Three protons and five neutrons in the 0f7/2 shell with pairing and a quadrupole force: bounds on the lowest I = 0, T = 1 level

Three protons and five neutrons occupy one j = 7/2 orbit, a finite basis of 16 states, as in the simplest model of ⁴⁸V on a ⁴⁰Ca core. In MeV,
H = −1.5 n₀ − 0.81 n₁ − 0.47 n₂ − 0.05 n₃ + 0.33 n₄ + 0.52 n₅ + 0.33 n₆ − 0.47 n₇,
where n_J counts the pairs of angular momentum J = 0, …, 7 (isospin 1 for even J, 0 for odd). The pair energies are those of a quadrupole–quadrupole attraction, rounded, with a further 0.5 MeV of attraction for J = 0. Bound E, the lowest of the two levels with total spin I = 0 and isospin T = 1.

Bounds are rounded outwards (lower ones down, upper ones up), and the certificate's collected terms down. Gaps and percentages come from the printed numbers.

⟨H⟩ depends only on the mean n_J ≥ 0, so minimizing it under any conditions that every state obeys bounds E from below. There are 8·7/2 = 28 pairs, so E ≥ 28·(−1.5) = −42. Written as a sum over pairs, T² fixes Y = n₀ + n₂ + n₄ + n₆ at T(T + 1)/2 + 3·8·6/8 = 19. Likewise I² fixes X = 2 n₁ + 6 n₂ + 12 n₃ + 20 n₄ + 30 n₅ + 42 n₆ + 56 n₇ at I(I + 1) + 8·6·j(j + 1) = 756. These sum rules give −21.75, at n₀ = 13, n₆ = 6 and n₇ = 9.

The square of the rank-k multipole operator (k = 2, …, 7) can't be negative. Recoupled into pairs, it is G_k = 8 + 2 Σ R_k(J) n_J ≥ 0, with R_k(J) = −8(−1)^J{7/2 7/2 J; 7/2 7/2 k} (a 6j symbol). The isovector one (k ≥ 1) is G′_k = 24 + 2 (Σ_(J even) − 3 Σ_(J odd)) R_k(J) n_J ≥ 0. The SO(5) quasi-spin Casimir gives n₀ = [(8 − v)(14 − v)/4 + t(t + 1) − 2]/8 at seniority v and reduced isospin t. State counting allows (v, t) = (6, 1), so n₀ = 1/2.

Of these 15 inequalities the minimum violates eight. Each step imposes the violated one that raises the bound most. Only the closest runners-up are named, and bounds come from the unrounded minima.
1. Imposing n₀ ≤ 1/2 gives E ≥ −10.55, at n₀ = 1/2, n₂ = 175/12, n₆ = 47/12 and n₇ = 9. In its place, G₇ (which was −18) would give −12.95, G₃ (which was −20) would give −13.66 and G′₃ (which was −20) would give −15.41.
2. G′₁ = 24 − (126 n₀ − 354 n₁ + 102 n₂ − 234 n₃ + 46 n₄ − 18 n₅ − 42 n₆ + 294 n₇)/63 is −40 there. Imposing G′₁ ≥ 0 gives E ≥ −8.04, at n₀ = 1/2, n₁ = 35/12, n₂ = 245/24, n₆ = 199/24 and n₇ = 73/12. In its place, G₇ (which was −6.6) would give −8.61, G₄ (which was −2.1) would give −9.41 and G₆ (which was −0.88) would give −9.85.
3. G₃ = 8 − (462 n₀ + 286 n₁ + 22 n₂ − 186 n₃ − 202 n₄ + 6 n₅ + 238 n₆ − 98 n₇)/231 is −39/11 there. Imposing G₃ ≥ 0 gives E ≥ −6.74, at n₀ = 1/2, n₁ = 35/12, n₂ = 103/12, n₄ = 117/44, n₆ = 479/66 and n₇ = 73/12. In its place, G′₂ (which was −2.2) would give −7.67.
4. G′₂ = 24 + (210 n₀ − 510 n₁ + 98 n₂ − 30 n₃ − 70 n₄ + 330 n₅ − 70 n₆ − 294 n₇)/105 is −4.8 there. Imposing G′₂ ≥ 0 gives E ≥ −6.68, at n₀ = 1/2, n₁ ≈ 2.20, n₂ ≈ 9.28, n₃ ≈ 0.879, n₄ ≈ 1.52, n₆ ≈ 7.70 and n₇ ≈ 5.92. In its place, G₆ (which was −0.78) would give −6.71.
5. G₄ = 8 + (1386 n₀ + 506 n₁ − 462 n₂ − 606 n₃ + 154 n₄ + 618 n₅ − 462 n₆ + 98 n₇)/693 is −0.31 there. Imposing G₄ ≥ 0 gives E ≥ −6.61, at n₀ = 1/2, n₁ = 9/4, n₂ = 221/24, n₃ ≈ 0.769, n₄ = 18/11, n₅ = 1/12, n₆ ≈ 7.66 and n₇ = 519/88.
Now all 15 hold. For a certificate, subtract the conditions with rounded multipliers, collect terms, and give all 28 pairs the lowest coefficient:
H ≥ H − 1.071 (1/2 − n₀) − 0.1616 G′₁ − 0.296 G₃ − 0.1344 G′₂ − 0.2538 G₄ − 0.6457 (Y − 19) − 0.02562 (X − 756)
≥ 19.5991 − 0.9359 n₀ − 0.9354 n₁ − 0.9359 n₂ − 0.9357 n₃ − 0.9358 n₄ − 0.9359 n₅ − 0.9358 n₆ − 0.9358 n₇
≥ 19.5991 − 28·0.9359 ≥ −6.61.
Leaving out one group at a time, the linear program falls to −7.54 without the G′_k, to −7.54 without the odd-rank G_k, to −7.03 without seniority and to −6.68 without the even-rank G_k.

Trial states in this sector bound E from above. The best I = 0, T = 1 vector in 256 determinants (0.2 s), with n_J ≈ 0.50, 0.66, 4.74, 2.92, 5.56, 2.60, 8.20, 2.81, gives E ≤ 0.91. (A state of greatest G₂ does as well, to two decimals.) The best vector's excess of 7.52 MeV over −6.61 comes from the certificate's terms (multiplier times value in the unrounded state), led by 0.1616·18.9 for G′₁ (41%), 0.1344·16.5 for G′₂ (29%), 0.296·5.61 for G₃ (22%) and 0.2538·2.26 for G₄ (8%).

For O of the form a†a†a† (T1) or a†a†a (T2), the three-body terms of O†O + OO† ≥ 0 cancel, which leaves 37 matrix conditions on the n_J, of size ≤ 8. Step 5 violates 24, above all T2 at rank 3/2 and isospin 1/2. That one implies 103 n₀ − 25 n₁ + 9 n₂ − 29 n₃ + 41 n₄ + 167 n₅ − 39 n₆ − 27 n₇ ≥ 0, where step 5 has −321, and this cut alone gives −5.13. With all 37, a minimum (uncertified) has n_J ≈ 0.50, 1.23, 7.25, 1.59, 3.83, 1.67, 7.43, 4.51.
conditions | E ≥ | gap | time
sum rules | −21.75 | 1122% | <1 ms
linear program | −6.61 | 372% | 2 ms
+ T1 | −3.53 | 220% | 30 ms
+ T2 | −2.78 | 183% | 60 ms
Gaps to the upper bound are shares of the 2.02 MeV spread of the pair energies. So −2.78 ≤ E ≤ 0.91 MeV, with the lower bound from the T2 row, whose own certificate isn't printed.

Adding ⟨H⟩ ≤ 0.91 and extremizing each n_J encloses its mean in the true lowest state.
J | linear program | + T1, T2
0 | 0.50 to 0.50 | 0.50 to 0.50
1 | 0.00 to 3.90 | 0.17 to 2.83
2 | 2.16 to 9.69 | 2.80 to 7.28
3 | 0.00 to 5.28 | 0.92 to 3.75
4 | 0.85 to 11.92 | 3.56 to 10.05
5 | 0.00 to 5.86 | 1.13 to 4.50
6 | 3.65 to 11.50 | 4.79 to 10.01
7 | 1.58 to 5.90 | 2.03 to 4.67